Ground-state phase diagram of the Ising model on the garnet lattice

The infinite garnet lattice has sites (0,2,−3), (−1,0,−2), (3,0,−2), (0,−2,−1), (2,−3,0), (−2,−1,0), (2,1,0), (−2,3,0), (0,2,1), (−3,0,2), (1,0,2), (0,−2,3), repeated with periods (4,4,4), (4,−4,4) and (−4,4,4), with metric R² = x² + y² + z². Each site has a spin σ = ±1, and H = Σ J σᵢσⱼ, counting each pair once, with couplings labelled by symmetry class.

class | R² | example | pairs per site
1 | 6 | (2,1,0) to (0,2,1) | 2
2 | 14 | (−2,−1,0) to (0,2,1) | 4
4′ | 20 | (2,1,0) to (−2,3,0), ends share 1 class-1 neighbour | 2

Bound the ground-state energy per site, E₀, for all real J₁, J₂ and J₄′.

With spatial averages C = ⟨σᵢσⱼ⟩, the energy per site is E = 2J₁C₁ + 4J₂C₂ + 2J₄′C₄′. An inequality that holds in every state of a small cluster can be averaged over all the cluster's symmetry images. That makes it a linear constraint on these moments in any configuration, periodic or not. Below, a, b, c, … are the values on a cluster's sites, in order, and brackets give the classes of their pairs.

On the triangle a (2,1,0), b (−2,3,0), c (0,2,1) [ac, bc in class 1; ab in 4′], ⟨(a+b−c)²⟩ = 3 − 4C₁ + 2C₄′ ≥ 1, as the sum is odd, so L₁ = 1 − 2C₁ + C₄′ ≥ 0.
On the triangle a (−2,−1,0), b (0,2,1), c (1,0,2) [bc in 1; ab, ac in 2], (b+c−a)² ≥ 1 gives L₂ = 1 + C₁ − 2C₂ ≥ 0.
On the sites of L₂, (a+b+c)² ≥ 1 gives L₃ = 1 + C₁ + 2C₂ ≥ 0.
On the sites of L₁, (a+b+c)² ≥ 1 gives L₄ = 1 + 2C₁ + C₄′ ≥ 0.
On (2,1,0), (0,2,1), (1,0,2) [all pairs in class 1], (a+b+c)² ≥ 1 gives L₅ = 1 + 3C₁ ≥ 0.
On a (3,0,−2), b (0,−2,−1), c (2,1,0), d (4,−2,1), e (1,0,2) [ac, ce in 1; ab, ad, bc, be, cd, de in 2; ae, bd in 4′], ⟨(a−b+c−d+e)²⟩ = 5 + 4C₁ − 12C₂ + 4C₄′ ≥ 1, so L₆ = 1 + C₁ − 3C₂ + C₄′ ≥ 0.
On the sites of L₆, ⟨(a+b+c+d+e)²⟩ = 5 + 4C₁ + 12C₂ + 4C₄′ ≥ 1, so L₇ = 1 + C₁ + 3C₂ + C₄′ ≥ 0.

These, with the obvious 1 − C₄′ ≥ 0, enclose a polytope with 9 vertices. As E is linear, its least value at a vertex bounds E₀ from below.

vertex | k with Lₖ = 0 | C₁ | C₂ | C₄′ | E
I | 1, 2, 6 | 1 | 1 | 1 | 2J₁ + 4J₂ + 2J₄′
II | 1, 3, 7 | 1 | −1 | 1 | 2J₁ − 4J₂ + 2J₄′
III | 1, 4, 6, 7 | 0 | 0 | −1 | −2J₄′
IV | 2, 5 | −1/3 | 1/3 | 1 | (4J₂ + 6J₄′ − 2J₁)/3
V | 2, 5, 6 | −1/3 | 1/3 | 1/3 | (4J₂ + 2J₄′ − 2J₁)/3
VI | 3, 5 | −1/3 | −1/3 | 1 | (6J₄′ − 2J₁ − 4J₂)/3
VII | 3, 5, 7 | −1/3 | −1/3 | 1/3 | (2J₄′ − 2J₁ − 4J₂)/3
VIII | 4, 5, 6 | −1/3 | 1/9 | −1/3 | (4J₂ − 6J₁ − 6J₄′)/9
IX | 4, 5, 7 | −1/3 | −1/9 | −1/3 | (−6J₁ − 4J₂ − 6J₄′)/9

Periodic structures realize these:
I: σ = +1 everywhere.
II: σ = −1 only at (−1,0,−2), (0,−2,−1), (−2,−1,0), (2,5,0), (5,0,2), (0,2,5), with periods (4,4,4), (4,−4,4), (−4,4,4) (12-site cell).
III: σ = −1 only at (2,1,0), (2,5,0), (1,0,2), (5,0,2), (0,−2,3), (0,2,5), with periods (4,4,4), (4,−4,4), (−4,4,4) (12-site cell).
IV: σ = −1 only where 2x + y + z ≡ 1, 3 mod 8 (12-site cell).
V: σ = −1 only at (−1,0,−2), (−2,−1,0), (2,1,0), (0,2,1), (5,0,2), (0,−2,3), with periods (4,4,4), (4,−4,4), (−4,4,4) (12-site cell).
VI: σ = +1 only where z ≡ 1 mod 2 (12-site cell).
VII: σ = −1 only at (−1,0,−2), (−2,−1,0), (2,1,0), (−2,3,0), (2,5,0), (1,0,2), with periods (4,4,4), (4,−4,4), (−4,4,4) (12-site cell).

No structure was found for VIII or IX, so the bounds do not meet everywhere. At J₁ = 2, J₂ = 1, J₄′ = 1, for example, IX and III give −22/9 ≤ E₀ ≤ −2, a gap of 3.7% of the range of the realized vertices' energies, −2 to 10. A structure found away from the vertices narrows this gap. A realized vertex is a ground state wherever no adjacent vertex (in brackets) is lower:
I: J₂ ≤ 0 (II), J₁ + 2J₂ + 2J₄′ ≤ 0 (III), J₁ + J₂ ≤ 0 (IV), 2J₁ + 2J₂ + J₄′ ≤ 0 (V).
II: J₂ ≥ 0 (I), 2J₂ ≥ J₁ + 2J₄′ (III), J₂ ≥ J₁ (VI), 2J₂ ≥ 2J₁ + J₄′ (VII).
III: J₁ + 2J₂ + 2J₄′ ≥ 0 (I), J₁ + 2J₄′ ≥ 2J₂ (II), 2J₂ + 6J₄′ ≥ 3J₁ (VIII), 6J₄′ ≥ 3J₁ + 2J₂ (IX).
IV: J₁ + J₂ ≥ 0 (I), J₄′ ≤ 0 (V), J₂ ≤ 0 (VI).
V: 2J₁ + 2J₂ + J₄′ ≥ 0 (I), J₄′ ≥ 0 (IV), 2J₂ + 3J₄′ ≤ 0 (VIII).
VI: J₁ ≥ J₂ (II), J₂ ≥ 0 (IV), J₄′ ≤ 0 (VII).
VII: 2J₁ + J₄′ ≥ 2J₂ (II), J₄′ ≥ 0 (VI), 2J₂ ≥ 3J₄′ (IX).

The last table starts from the box in which each moment has its own range, and admits the Lₖ by cluster size. It counts the region's vertices and those that a structure realizes. The searches whose results were kept took 0.05 s, with candidate clusters and inequalities already listed.

inequalities | vertices | realized | relative volume
none | 8 | 2 | 5.65
up to 3 sites | 8 | 4 | 1.27
up to 5 sites | 9 | 7 | 1.00